Sturmian bounds for H₅⁴⁺ as a piece of the body-centred cubic lattice

Nuclei 1–5, each of charge 1, are fixed at (0,1,0), (0,1,2), (1,0,1), (2,1,0) and (3,2,1), in units of 1.5/√3. An electron in ℝ³, at distances r₁, …, r₅ from them, has H = −½Δ − 1/r₁ − … − 1/r₅ in atomic units. We enclose its ground energy E.

Bounds are rounded outwards (lower ones down, upper ones up), and the ratios Mv/v up for E's lower bound and down for its upper one. Gaps and percentages of −E come from the printed bounds.

The point group is C₁, and no two sites are equivalent. The table gives the distances Rᵢⱼ, the potential of the other charges Zⱼ, and ⟨H⟩ (rounded up) in each nucleus's own 1s orbital. Distances, overlaps and matrices are shown rounded, but used unrounded.
site | to 1 | to 2 | to 3 | to 4 | to 5 | Σ Zⱼ/Rᵢⱼ | 1s energy
1 | 0 | 1.73 | 1.5 | 1.73 | 2.87 | 2.17 | −2.48
2 | 1.73 | 0 | 1.5 | 2.45 | 2.87 | 2.00 | −2.35
3 | 1.5 | 1.5 | 0 | 1.5 | 2.45 | 2.41 | −2.64
4 | 1.73 | 2.45 | 1.5 | 0 | 1.5 | 2.32 | −2.59
5 | 2.87 | 2.87 | 2.45 | 1.5 | 0 | 1.77 | −2.16
Site 3 gives E ≤ −2.64, and merging all 5 units of charge gives E ≥ −12.5.

In the inner product of −½Δ + k²/2, k/rᵢ = Σₙ Pᵢₙ/n, where Pᵢₙ projects on the n² Sturmians of shell n about site i (hydrogen orbitals, all with exponent k). So H ≥ −k²/2 exactly when K = Σ ZᵢPᵢₙ/n is at most k (Birman–Schwinger). Past shell N, replacing 1/n by 1/(N+1) raises K and gives a lower bound on E, while replacing it by 0 gives an upper bound. As Σₙ Pᵢₙ = 1, either leaves a finite matrix.

For N = 1, K ≤ 2.5 + ½Σ ZᵢPᵢ₁, and that sum's nonzero eigenvalues are those of Mᵢⱼ = S(Rᵢⱼ)Zⱼ, with the overlap S(R) = (1+kR)e^(−kR). For a positive v, the top one lies between the least and greatest (Mv)ᵢ/vᵢ (Collatz–Wielandt). At k = 3.1, S(1.5) = 0.054, S(1.73) = 0.030, S(2.45) = 0.0043 and S(2.87) = 0.0013. Here are M and a v:
M | 1 | 2 | 3 | 4 | 5 | v | Mv/v
1 | 1 | 0.030 | 0.054 | 0.030 | 0.001 | 1 | 1.115
2 | 0.030 | 1 | 0.054 | 0.004 | 0.001 | 1 | 1.090
3 | 0.054 | 0.054 | 1 | 0.054 | 0.004 | 1 | 1.167
4 | 0.030 | 0.004 | 0.054 | 1 | 0.054 | 1 | 1.143
5 | 0.001 | 0.001 | 0.004 | 0.054 | 1 | 1 | 1.062
So K ≤ 2.5 + 1.167/2 ≤ 3.1, and E ≥ −4.805.
For the upper bound, K ≥ Σ ZᵢPᵢ₁. At k = 1.7, S(1.5) = 0.277, S(1.73) = 0.208, S(2.45) = 0.080 and S(2.87) = 0.045. Here are M and a v:
M | 1 | 2 | 3 | 4 | 5 | v | Mv/v
1 | 1 | 0.208 | 0.277 | 0.208 | 0.045 | 6 | 1.726
2 | 0.208 | 1 | 0.277 | 0.080 | 0.045 | 5 | 1.760
3 | 0.277 | 0.277 | 1 | 0.277 | 0.080 | 7 | 1.707
4 | 0.208 | 0.080 | 0.277 | 1 | 0.277 | 6 | 1.736
5 | 0.045 | 0.045 | 0.080 | 0.277 | 1 | 3 | 1.905
So K reaches 1.707 ≥ 1.7, and E ≤ −1.445.

More shells, with k tuned, give these bounds in interval arithmetic.
N | functions | tail 5/(N+1) | lower | upper | gap/(−E) | time
1 | 5 | 5/2 | −4.70 | −1.48 | 104% | 20 ms
2 | 25 | 5/3 | −3.38 | −2.28 | 36% | 20 ms
3 | 70 | 5/4 | −3.16 | −2.81 | 11% | 20 ms
4 | 150 | 1 | −3.12 | −3.00 | 3.9% | 40 ms
6 | 455 | 5/7 | −3.097 | −3.072 | 0.81% | 0.1 s
8 | 1020 | 5/9 | −3.093 | −3.081 | 0.39% | 0.8 s
10 | 1925 | 5/11 | −3.0903 | −3.0844 | 0.19% | 3.2 s
From N = 6 to 10 the gap falls like N^−2.8. The upper bound passes site 3's −2.64 by N = 3. An uncertified Ritz calculation in 251 Gaussians gives −3.0881.

A cut only misprices the weight beyond it. Here, uncertified, are the N = 10 trial state's weights ⟨Pᵢₙ⟩ in percent, the Gaussians' ⟨1/rᵢ⟩ = −∂E/∂Zᵢ, and the same derivative of the N = 2 lower bound.
site | n=1 | 2 | 3 | 4 | 5 | 6 | n>6 | ⟨1/rᵢ⟩ | at N=2
1 | 21.9 | 37.3 | 30.6 | 6.8 | 1.3 | 0.7 | 1.4 | 0.841 | 1.06
2 | 12.3 | 28.4 | 36.1 | 16.8 | 3.0 | 1.2 | 2.2 | 0.693 | 0.915
3 | 37.5 | 40.6 | 17.5 | 2.0 | 1.1 | 0.4 | 0.9 | 1.02 | 1.25
4 | 26.0 | 35.3 | 27.1 | 8.5 | 1.2 | 0.6 | 1.3 | 0.877 | 1.05
5 | 3.8 | 13.3 | 29.6 | 31.4 | 14.5 | 3.3 | 4.1 | 0.507 | 0.733
So ⟨−½Δ⟩ ≈ −3.088 + 0.841 + 0.693 + 1.02 + 0.877 + 0.507 ≈ 0.85. Cutting only some sites from 6 shells to 2 drops the lower bound from −3.097 to −3.210 for {5} (3.7% of −E), −3.146 for {2} (1.6%), −3.123 for {4} (0.84%), −3.121 for {1} (0.78%) and −3.110 for {3} (0.42%).

Changing the charge of {4}, at N = 6:
charge | E
0.25 | [−2.543, −2.520]
0.5 | [−2.710, −2.687]
0.75 | [−2.892, −2.869]
1 | [−3.097, −3.072]
1.25 | [−3.339, −3.308]
1.5 | [−3.636, −3.586]
E is concave in it, with slope −⟨1/r₄⟩. So the chords from 1 to 0.5 and 1.25 prove 0.72 ≤ ⟨1/r₄⟩ ≤ 1.07.